The magnetization curve of the spin-(3/2, ½) Heisenberg ladder with unequal diagonals

Each cell n ∈ ℤ has spins aₙ and bₙ of lengths 3/2 and ½ (ħ = 1), and

H = H₀ − h Sᶻ_total, with H₀ = Σₙ [aₙ·aₙ₊₁ + bₙ·bₙ₊₁ − 0.75 aₙ·bₙ + 2 aₙ·bₙ₊₁ + 0.25 bₙ·aₙ₊₁].

Bound M, the ground state's Sᶻ per cell, for h ≥ 0.

Bounds on energies, M and h are rounded outwards (lower ones down, upper ones up). Widths come from the printed bounds.

Let e(h) be the ground-state energy per cell. At h = 5.25, the translates of

K = 0.75 a₁·a₂ + 0.25 a₂·a₃ + b₁·b₂ − 0.5 a₁·b₁ − 0.25 a₂·b₂ + 2 a₁·b₂ − 0.25 b₁·a₂ + 0.5 b₂·a₃ − 2.75 aᶻ₁ − 1.75 aᶻ₂ − 0.75 aᶻ₃ − 5.25 bᶻ₂

add up to H. The lowest sectors of K begin at −8.478 for total Sᶻ = 3/2 (38 states), −8.727 for 5/2 (25), −8.7371 for 7/2 (13) and −8.308 for 9/2 (5). So e(5.25) ≥ −8.738.

Below, L ≤ e comes in the same way from clusters of up to eight spins, with optimized weights. These are separate certificates, which are not printed, and L(5.25) = −8.528 improves on the bound from K. A matrix-product state with ⟨H₀⟩ ≤ ε and magnetization m (both rounded safely) gives e ≤ U = ε − hm, rounded up. Reversing all spins shows that M ≥ 0 for h > 0. A ground state at h is a trial state at h′, so (h′ − h)M ≤ U(h) − L(h′), and the best h′ on each side gives the last column. A cluster certificate proves M = 2 for h > 8.384.

h | ε | m | U | L | proved M
0 | −5.7342 | 0 | −5.7342 | −5.949 | within ±0.24
0.75 | −5.6882 | 0.1046 | −5.7666 | −5.963 | 0 to 0.37
1.5 | −5.5202 | 0.253 | −5.8997 | −6.089 | 0 to 0.52
2.25 | −5.2179 | 0.4139 | −6.1491 | −6.311 | 0.12 to 0.68
3 | −4.7757 | 0.5822 | −6.5223 | −6.674 | 0.28 to 0.84
3.75 | −4.1919 | 0.7551 | −7.0235 | −7.169 | 0.47 to 1.01
4.5 | −3.4637 | 0.9315 | −7.6554 | −7.778 | 0.65 to 1.17
5.25 | −2.5884 | 1.1111 | −8.4216 | −8.528 | 0.85 to 1.35
6 | −1.5584 | 1.2941 | −9.323 | −9.427 | 1.06 to 1.51
6.75 | −0.3636 | 1.4815 | −10.3637 | −10.45 | 1.24 to 1.65
7.5 | 1.0213 | 1.6758 | −11.5472 | −11.598 | 1.46 to 1.82
8.25 | 2.7996 | 1.9009 | −12.8828 | −12.909 | 1.71 to 1.99
9 | 3.625 | 2 | −14.375 | −14.375 | 2

The trial magnetization rises at every step of this grid until it saturates.

At h = 4.5, the rows 3 and 5.25 give (−6.674 + 7.6554)/1.5 ≤ M ≤ (−7.6554 + 8.528)/0.75. That interval depends on the cluster (a run of sites in the order a₁, b₁, a₂, …) as follows. The row a₁…a₃ beats the −8.738 of K on the same cluster, because K has simple weights in place of the optimal ones.

best of up to three clusters of each length, by the sum of both L | L(3) | L(5.25) | M(4.5) | width, as a part of saturation | time
a₁…b₂ | −7.331 | −8.972 | 0.21 to 1.76 | 78% | 0.07 s
a₁…a₃ | −6.985 | −8.726 | 0.44 to 1.43 | 50% | 0.2 s
a₁…b₃ | −6.791 | −8.634 | 0.57 to 1.31 | 37% | 0.7 s
a₁…a₄ | −6.74 | −8.574 | 0.61 to 1.23 | 31% | 3 s
first table (up to 8 spins) | −6.674 | −8.528 | 0.65 to 1.17 | 26% | 5 s

The rounded table can't prove an exactly flat plateau, but it limits how wide one can be. A state of magnetization M has ⟨H₀⟩ ≥ L + hM for every row of the first table. To be a ground state it must lie at or below every trial energy, which is possible only between the fields listed here for chosen values of M.

M | ⟨H₀⟩ ≥ | lowest h | highest h
0 | −5.949 | 0 | (−5.5202 + 5.949)/0.253 ≤ 1.70
1 | −3.278 | (−3.278 + 4.1919)/(1 − 0.7551) ≥ 3.73 | (−1.5584 + 3.278)/(1.2941 − 1) ≤ 5.85